Bottom of the lowest band, from local energies, in a base-centred orthorhombic lattice with space group Aea2

A particle in the infinite continuum has H = −∇² + V, where

V = −5 C₁ − 8 C₂ + 8 C₃
C₁ = cos x cos y cos z
C₂ = cos x cos y sin z
C₃ = sin 2x sin y cos z

The coordinates are the phases bᵢ·r of the conventional cell's reciprocal basis, so ∇² = ∂x² + 1.5∂y² + 2∂z², with energies in units of ħ²b₁²/2m. Reciprocal vectors G = (h, j, l) have integer entries with j + l even, and |G|² = h² + 1.5j² + 2l². Bound the least energy E₀, which is measured from V's mean.

Bounds are rounded outwards (lower ones down, upper ones up). Percentages come from the printed numbers.

Term by term V ≥ −(5×1 + 8×1 + 8×1) = −21, and subdividing the cell proves V ≥ v = −9.44. To improve on E₀ ≥ −9.44, write H = (∇ + ∇S)†·(∇ + ∇S) + ε, with S real and periodic. Here ε = V + ∇²S − |∇S|² is the local energy of exp(−S). The first term is nonnegative and annihilates exp(−S), so min ε ≤ E₀ ≤ max ε (Barta).

Build S from C₁, C₂ and C₃. Each symmetrized wave C below has −∇²C = tC, so its coefficient in ∇Cᵢ·∇Cⱼ is that in CᵢCⱼ times (tᵢ + tⱼ − t)/2.

wave | t | size at most
C₁ | 4.5 | 1
C₂ | 4.5 | 1
C₃ | 7.5 | 1
C₄ = cos 2x | 4 | 1
C₅ = cos 2y | 6 | 1
C₆ = sin x sin 2y | 7 | 1
C₇ = cos 2z | 8 | 1
C₈ = sin 2z | 8 | 1
C₉ = cos 2x cos 2y | 10 | 1
C₁₀ = cos 2x cos 2z | 12 | 1
C₁₁ = cos 2x sin 2z | 12 | 1
C₁₂ = cos 2y cos 2z | 14 | 1
C₁₃ = cos 2y sin 2z | 14 | 1
C₁₄ = sin 3x sin 2y | 15 | 1
C₁₅ = sin x sin 2y cos 2z | 15 | 1
C₁₆ = sin x sin 2y sin 2z | 15 | 1
C₁₇ = cos 4x | 16 | 1
C₁₈ = cos 2x cos 2y cos 2z | 18 | 1
C₁₉ = cos 2x cos 2y sin 2z | 18 | 1
C₂₀ = cos 4x cos 2y | 22 | 1
C₂₁ = sin 3x sin 2y cos 2z | 23 | 1
C₂₂ = sin 3x sin 2y sin 2z | 23 | 1
C₂₃ = cos 4x cos 2z | 24 | 1
C₂₄ = cos 4x cos 2y cos 2z | 30 | 1

C₁² = 1/8 + (1/8) C₄ + (1/8) C₅ + (1/8) C₇ + (1/8) C₉ + (1/8) C₁₀ + (1/8) C₁₂ + (1/8) C₁₈, so |∇C₁|² = 9/16 + (5/16) C₄ + (3/16) C₅ + (1/16) C₇ − (1/16) C₉ − (3/16) C₁₀ − (5/16) C₁₂ − (9/16) C₁₈
C₁C₂ = (1/8) C₈ + (1/8) C₁₁ + (1/8) C₁₃ + (1/8) C₁₉, so ∇C₁·∇C₂ = (1/16) C₈ − (3/16) C₁₁ − (5/16) C₁₃ − (9/16) C₁₉
C₁C₃ = (1/8) C₆ + (1/8) C₁₄ + (1/8) C₁₅ + (1/8) C₂₁, so ∇C₁·∇C₃ = (5/16) C₆ − (3/16) C₁₄ − (3/16) C₁₅ − (11/16) C₂₁
C₂² = 1/8 + (1/8) C₄ + (1/8) C₅ − (1/8) C₇ + (1/8) C₉ − (1/8) C₁₀ − (1/8) C₁₂ − (1/8) C₁₈, so |∇C₂|² = 9/16 + (5/16) C₄ + (3/16) C₅ − (1/16) C₇ − (1/16) C₉ + (3/16) C₁₀ + (5/16) C₁₂ + (9/16) C₁₈
C₂C₃ = (1/8) C₁₆ + (1/8) C₂₂, so ∇C₂·∇C₃ = −(3/16) C₁₆ − (11/16) C₂₂
C₃² = 1/8 − (1/8) C₅ + (1/8) C₇ − (1/8) C₁₂ − (1/8) C₁₇ + (1/8) C₂₀ − (1/8) C₂₃ + (1/8) C₂₄, so |∇C₃|² = 15/16 − (9/16) C₅ + (7/16) C₇ − (1/16) C₁₂ + (1/16) C₁₇ − (7/16) C₂₀ + (9/16) C₂₃ − (15/16) C₂₄

For S = s₁C₁ + s₂C₂ + s₃C₃, ε has mean −0.5625 s₁² − 0.5625 s₂² − 0.9375 s₃², and its terms include C₁ times −5 − 4.5 s₁, C₂ times −8 − 4.5 s₂ and C₃ times 8 − 7.5 s₃.

The coefficients −10/9, −16/9 and 16/15 would make ∇²S cancel V. Tuned for a term-by-term estimate, S = −0.75 C₁ − 0.75 C₂ + 0.61 C₃ gives
ε = −0.98165625 − 1.625 C₁ − 4.625 C₂ + 3.425 C₃ − 0.3515625 C₄ − 0.00163125 C₅ + 0.2859375 C₆ − 0.16279375 C₇ − 0.0703125 C₈ + 0.0703125 C₉ + 0.2109375 C₁₁ + 0.02325625 C₁₂ + 0.3515625 C₁₃ − 0.1715625 C₁₄ − 0.1715625 C₁₅ − 0.1715625 C₁₆ − 0.02325625 C₁₇ + 0.6328125 C₁₉ + 0.16279375 C₂₀ − 0.6290625 C₂₁ − 0.6290625 C₂₂ − 0.20930625 C₂₃ + 0.34884375 C₂₄.
The waves add up to at most 14.354 in size, so E₀ ≥ −15.34, which is no better than v.

Tuned for the true minimum, S = −0.65 C₁ − C₂ + 0.65 C₃ gives
ε = −1.19625 − 2.075 C₁ − 3.5 C₂ + 3.125 C₃ − 0.44453125 C₄ − 0.0290625 C₅ + 0.2640625 C₆ − 0.14875 C₇ − 0.08125 C₈ + 0.08890625 C₉ − 0.10828125 C₁₀ + 0.24375 C₁₁ − 0.1540625 C₁₂ + 0.40625 C₁₃ − 0.1584375 C₁₄ − 0.1584375 C₁₅ − 0.24375 C₁₆ − 0.02640625 C₁₇ − 0.32484375 C₁₈ + 0.73125 C₁₉ + 0.18484375 C₂₀ − 0.5809375 C₂₁ − 0.89375 C₂₂ − 0.23765625 C₂₃ + 0.39609375 C₂₄.
At (0, 0, π/2), ε ≈ −4.35, and subdivision proves −4.42 ≤ ε ≤ 4.1 everywhere.

Since min ε is concave in S, it can be maximized numerically, and then proved by subdivision. The listed waves join S in order of their terms' sizes in the last ε above. The shortfall is measured from the upper end of −3.101 ≤ E₀ ≤ −3.100, which Ritz's method and a Schur complement give in 480 fully symmetric functions (the ground state is positive, so it has that symmetry).

waves in S | rounded coefficients of C₁, C₂, C₃ | E₀ ≥ | relative shortfall | time
C₁, C₂ and C₃ | −0.65, −1.0, 0.65 | −4.30 | 39% | 0.9 s
+ C₁₉, C₂₂ | −0.78, −1.2, 0.67 | −4.12 | 33% | 1.9 s
+ C₄, C₁₃, C₂₁ | −0.83, −1.2, 0.77 | −3.88 | 25% | 2.2 s
+ C₆, C₁₁, C₁₆, C₁₈, C₂₄ | −0.84, −1.3, 0.76 | −3.74 | 21% | 0.6 s
+ C₅, C₇, C₈, C₉, C₁₀, C₁₂, C₁₄, C₁₅, C₁₇, C₂₀, C₂₃ | −0.85, −1.3, 0.80 | −3.51 | 13% | 0.8 s
+ 24 more from the previous row's ε | −0.94, −1.4, 0.84 | −3.31 | 6.8% | 1.8 s

Second-order perturbation theory gives −5²×(1/8)/4.5 − 8²×(1/8)/4.5 − 8²×(1/8)/7.5 ≈ −3.539, which is provably too low, by about 14% of |E₀|.

Scale V by λ, and compare the first row's bound and relative shortfall with those of the Schur complement on the 8 functions of least t, which lowers λV among the rest to a floor proved afresh for each λ. Barta's bounds use the unrounded coefficients.

λ | E₀ at most | floor of λV | rounded coefficients in S | Barta | Schur
0.25 | −0.2197 | −2.36 | −0.24, −0.39, 0.24 | −0.474 (116%) | −0.2209 (0.55%)
1 | −3.100 | −9.44 | −0.65, −1.0, 0.65 | −4.30 (39%) | −4.11 (33%)
4 | −24.0 | −37.8 | −1.4, −2.3, 1.5 | −26.0 (8.3%) | −37.3 (55%)
16 | −123.2 | −151 | −3.0, −4.7, 3.4 | −125.9 (2.2%) | −177 (44%)

Barta's bound is the higher only at λ = 4 and 16.